Two biased qubits with YY coupling, and one mode with rotating-wave coupling

With Pauli matrices X, Y, Z and an untruncated oscillator a, in units of a's quantum,
H = 0.25(X₁ + X₂) + 0.5Z₁ + Z₂ + Y₁Y₂ + a†a + [(X₁ − iY₁)a† + h.c.].
Bound the ground energy E from below, by sums of squares and by constraints on the ground state's moments.

Bounds are rounded outwards (lower ones down, upper ones up). Gaps and percentages come from the printed numbers, unless stated otherwise.

H is real. A Ritz state with up to 6 quanta gives E ≤ −2.8816742, which is S ≈ 1.00 below the uncoupled level at −1.878. Dropping the square A†A with A = X₁ − iY₁ + a leaves −2 + 0.25(X₁ + X₂) − 1.5Z₁ + Z₂ + Y₁Y₂, so E ≥ −4.7405, a gap of 1.9 S.

Any other squares A†A may be dropped too, if what remains acts on the qubits alone. Letting A combine a, a† and qubit operators of the same symmetry gives −3.5018, closing 67% of that gap. Further terms in A, the best pair first, with the runners-up in brackets:
Z₁a and Z₁a†: −2.9130, 98% closed (in their place, the pair with Z₁Z₂a would reach about −3.0451 and that with X₁X₂a −3.3859).
iX₁Y₂a and iX₁Y₂a†: −2.8949, 99% closed (in their place, the pair with Y₁Y₂a would reach about −2.8949 and that with X₁X₂a −2.8957).
X₁Z₂a and X₁Z₂a†: −2.8854, 99.8% closed (in their place, the pair with iY₁Z₂a would reach about −2.8862 and that with X₁a −2.8866).

Pruned and rounded, such a certificate is H = R + Σ Qᵢⱼvᵢ†vⱼ, with Q positive semidefinite and given by its lower triangle:
v = (X₁, iY₁, iY₂, iZ₁Y₂, Z₁Z₂, a, a†, Z₁a, Z₁a†),
Q = [0.539; −0.065, 0.687; 0.072, 0.064, 0.036; 0.059, 0.045, 0.037, 0.043; −0.043, −0.097, 0.009, 0.022, 0.057; 0.303, −0.321, 0.04, 0.052, 0.062, 0.343; 0.189, 0.252, 0.051, 0.037, −0.062, −0.015, 0.18; −0.249, 0.275, 0.038, 0.053, 0.049, −0.165, 0.003, 0.322; 0.178, 0.233, 0.053, 0.042, −0.049, −0.003, 0.165, 0.015, 0.155].
Expanding reproduces H's terms with oscillators, here up to adjoints:
X₁a: 0.303 + 0.189 + 0.275 + 0.233 = 1
iY₁a: 0.249 + 0.178 + 0.321 + 0.252 = 1
a†a: 0.343 + 0.18 + 0.322 + 0.155 = 1
iY₂a: −0.04 + 0.051 − 0.053 + 0.042 = 0
Z₂a: 0.049 − 0.049 = 0
iZ₁Y₂a: −0.038 + 0.053 − 0.052 + 0.037 = 0
Z₁Z₂a: 0.062 − 0.062 = 0
a²: −0.015 + 0.015 = 0
Z₁a²: −0.003 + 0.003 = 0
Z₁a†a: −2·0.165 + 2·0.165 = 0
What remains is R = −1.697 + 0.25X₁ − 0.034Z₁ + 0.206X₂ + Z₂ + 0.194X₁Z₂ + 0.754Y₁Y₂ − 0.018Z₁X₂, whose lowest eigenvalue gives E ≥ −2.979. This short version closes 95% of the first gap.

Allowing every A that is linear in the oscillator is the same as minimizing ⟨H⟩ over moments of degree 2 with all ⟨A†A⟩ ≥ 0, and gives −2.8849. An eigenstate also has ⟨[H, O]⟩ = 0, which that optimum violates. Of the most violated cases, these four gain most, with shares from unrounded bounds:
[H, iY₁Z₂a] = −Z₂ − Z₁Z₂ − 2X₂a + X₁Z₂a + 0.5(Y₁Y₂a − Z₁Z₂a) − iY₁Z₂a − 2(Z₁Z₂a² + Z₁Z₂a†a) has the mean −0.11. Imposed alone, it closes 23% of what is left.
[H, iY₁a] = −1 − Z₁ + X₁a − iY₁a − 0.5Z₁a − 2(Z₁a² + Z₁a†a) has the mean 0.10. Imposed alone, it closes 20% of what is left.
[H, X₁Z₂a] = −Z₂ − Z₁Z₂ − 0.5iX₁Y₂a − X₁Z₂a + iY₁Z₂a + 2(Z₁Z₂a² − Z₁Z₂a†a) has the mean 0.10. Imposed alone, it closes 19% of what is left.
[H, X₁a] = −1 − Z₁ − X₁a + iY₁a − 2iZ₁Y₂a + 2(Z₁a² − Z₁a†a) has the mean −0.11. Imposed alone, it closes 17% of what is left.
A ground state has ⟨O†[H, O]⟩ ≥ 0 as well, since O cannot lower its energy. One case limits the fourth moment:
O = a²: ⟨2X₁a†²a − 2iY₁a†²a + 2a†²a²⟩ ≤ 0.

In the table O runs over the products whose commutator fits the degree, and ⟨Oᵢ†[H, Oⱼ]⟩ is a positive matrix.
constraints | moments | lower bound | gap/S | time
degree 2: squares | 51 | −2.8849 | 0.0032 | 20 ms
and [H, O] | 51 | −2.881714 | 4.0e-5 | 20 ms
and O†[H, O] | 51 | −2.881693 | 1.9e-5 | 60 ms
degree 4: squares alone | 125 | −2.8849 | 0.0032 | 70 ms
and O†[H, O] for O = a² | 125 | −2.88232 | 6.5e-4 | 50 ms
and [H, O] | 125 | −2.8816765 | 2.3e-6 | 90 ms
and O†[H, O] | 125 | −2.8816765* | 2.3e-6 | 0.4 s
*Proved, but the solver was too inaccurate to tell whether these constraints give more.
Squares of degree 4 alone gain nothing, as their quartic terms cannot cancel. The solver's residuals are bounded with the ground state's ‖aᵏψ‖ ≤ 2ᵏ, which follows from taking those powers for O. Maximizing ⟨H⟩ under the last row's constraints gives E ≤ −2.8816720 with no trial state.

With ⟨H⟩ held below the Ritz bound, the sixth row encloses these moments of the equal mixture of ground states:
moment | first row's optimum (uncertified) | proved
⟨X₁⟩ | −0.442 | [−0.4585, −0.4582]
⟨Z₁⟩ | −0.018 | [−0.0198, −0.0196]
⟨X₂⟩ | −0.206 | [−0.2058, −0.2057]
⟨Z₂⟩ | −0.822 | [−0.8229, −0.8228]
⟨Y₁Y₂⟩ | −0.499 | [−0.4922, −0.4920]
⟨X₁a⟩ | −0.453 | [−0.4770, −0.4769]
⟨iY₁a⟩ | −0.593 | [−0.5422, −0.5420]
⟨a²⟩ | −0.139 | [−0.0652, −0.0650]
⟨a†a⟩ | 0.699 | [0.6469, 0.6472]